Temple's bound for an excited level of LiHeH₂⁶⁺ as a fork

Nucleus 1 (charge 3) is at (0,0,0); nuclei 2,3 (charge 1) are at height z = 1.6, 1 from the z axis, at azimuths 0° and 180°; nucleus 4 (charge 2) is at (0,0,−2). They are held fixed. An electron in ℝ³, at distances r₁, …, r₄ from them, has H = −½Δ − 3/r₁ − 1/r₂ − 1/r₃ − 2/r₄ in atomic units. We enclose the lowest level E that transforms like x under C₂v, about the centroid, from a trial function's mean ⟨H⟩ and variance σ².

Bounds are rounded outwards (lower ones down, upper ones up), and gaps come from the printed numbers. Each basis's ⟨H⟩ and Eckart's numerator are rounded up, and ρ and Eckart's denominator down.

The point group C₂v makes the sites within {2,3} equivalent. The distances, which the sums use unrounded, are
site | to 1 | to 2 | to 3 | to 4 | others' charge/distance, summed
1 | 0 | 1.89 | 1.89 | 2 | 2.06
2 | 1.89 | 0 | 2 | 3.74 | 2.63
4 | 2 | 3.74 | 3.74 | 0 | 2.04

All trial functions below have E's symmetry. If ρ is at most the next level of that symmetry, then ⟨(H−E)(H−ρ)⟩ ≥ 0, so E ≥ ⟨H⟩ − σ²/(ρ − ⟨H⟩) once ⟨H⟩ < ρ. Birman–Schwinger with N Sturmian shells on each of the 4 sites and a bounded tail certifies these floors under the first three such levels:
N | lowest | second | third | time
2 | −4.50 | −4.03 | −3.55 | 20 ms
4 | −3.19 | −2.65 | −2.21 | 20 ms
6 | −3.09 | −2.45 | −1.95 | 30 ms
8 | −3.07 | −2.42 | −1.91 | 70 ms
12 | −3.07 | −2.40 | −1.89 | 0.5 s
15 | −3.061 | −2.398 | −1.886 | 2.0 s
So take ρ = −2.4.

As a first trial function u, add up
7e^(−0.3rᵢ²) + 10e^(−1.5rᵢ²) + 3e^(−10rᵢ²) for i = 2, and its negative for i = 3.
With T = −½Δ and V = T − H, normalized u has ⟨T⟩ = 1.182, ⟨V⟩ = 3.745, ‖Tu‖² = 3.1536, 2⟨Tu,Vu⟩ = 12.3133 and ⟨V²⟩ = 16.3685. So ⟨H⟩ is in [−2.564, −2.563] and σ² = ‖Hu‖² − ⟨H⟩² ≈ 3.1536 − 12.3133 + 16.3685 − 6.5711, from unrounded integrals, is at most 0.638, which gives E ≥ −2.564 − 0.638/0.163 ≥ −6.48.

Now give each site Gaussians with exponents 0.03×2.5ʲ, j = 0–32 for s, 0–16 for p, 0–7 for d and 2–5 for f, and keep their combinations of that symmetry; the interval integrals take 4.3 s. Temple uses the Ritz vector, and Lehmann's bound is Temple's maximized over the basis, which grows in j or in angular momentum, whichever gives the smaller σ². The split is the percentage of σ² within 0.06 of a site, from 0.06 to 0.6, and beyond 0.6 (uncertified).
basis | size | ⟨H⟩ | σ² ≤ | split | Temple | Lehmann | its gap/(−E)
s, j≤4 | 5 | −2.557 | 0.859 | 25/42/33 | −8.03 | −7.76 | 170%
sp, j≤4 | 25 | −3.035 | 0.380 | 17/68/15 | −3.64 | −3.49 | 15%
sp, j≤7 | 40 | −3.0565 | 0.0960 | 65/20/15 | −3.203 | −3.135 | 2.6%
sp, j≤11 | 60 | −3.0568 | 0.0308 | 43/11/46 | −3.104 | −3.093 | 1.2%
spd, j≤11 | 100 | −3.0591 | 0.0169 | 74/5/21 | −3.085 | −3.071 | 0.39%
spd, j≤16 | 125 | −3.05910 | 0.00572 | 25/13/62 | −3.0678 | −3.0661 | 0.23%
spdf, j≤16 | 157 | −3.05947 | 0.00156 | 82/3/15 | −3.0619 | −3.0610 | 0.050%
spdf, j≤21 | 162 | −3.059470 | 0.000423 | 33/11/56 | −3.06012 | −3.05999 | 0.017%
spdf, j≤26 | 167 | −3.059470 | 0.000307 | 8/15/77 | −3.05994 | −3.05981 | 0.011%
spdf, j≤32 | 173 | −3.059470 | 0.000295 | 4/16/80 | −3.05992 | −3.05979 | 0.010%
In the last row Temple's bound is 0.000295/0.659 ≈ 0.00045 under ⟨H⟩, and beats the Sturmian floor −3.061.

Raising the top exponent from 69849 to 6.8×10⁶ divides σ² by 3.7 and lifts Temple's bound by 0.0018, while the unrounded ⟨H⟩ moves by less than 10⁻⁹. In the row spd, j≤11, Lehmann's vector cuts Temple's error, measured from −3.059470, 2.2-fold although only 81% of it is the wanted state; 19% is the last row's second Ritz state, at −2.40.

Leaving out some of the 173 functions moves the two unrounded bounds as follows:
left out | ⟨H⟩ rises by | Lehmann falls by
j>11 | 6.6×10⁻⁷ | 0.0024
exponents up to 0.075 | 1.1×10⁻⁶ | 9.5×10⁻⁶
p | 0.066 | 0.18
d | 0.00086 | 0.0056
f | 0.00036 | 0.0035
those on {1} | 0.071 | 0.16
those on {2,3} | 0.019 | 0.014
those on {4} | 0.0012 | 0.0012

The second level's floor from N = 2, −4.03, is under E itself and can't serve as ρ. With ρ = −2.65 from N = 4, Temple's last gap would be 0.00072 in place of 0.00045. Lehmann's method with two levels under ρ = −1.89 gives E ≥ −3.05966. Its floor for the second level of this symmetry, with the second Ritz value, puts that level in [−2.39597, −2.39521], which is [0.66350, 0.66445] above E. By Eckart's inequality, at most (⟨H⟩ − E)/(ρ − E) ≤ 0.00019/0.659 ≤ 0.00029 of the last Ritz vector's squared norm lies outside the true state. Altogether −3.05966 ≤ E ≤ −3.05947.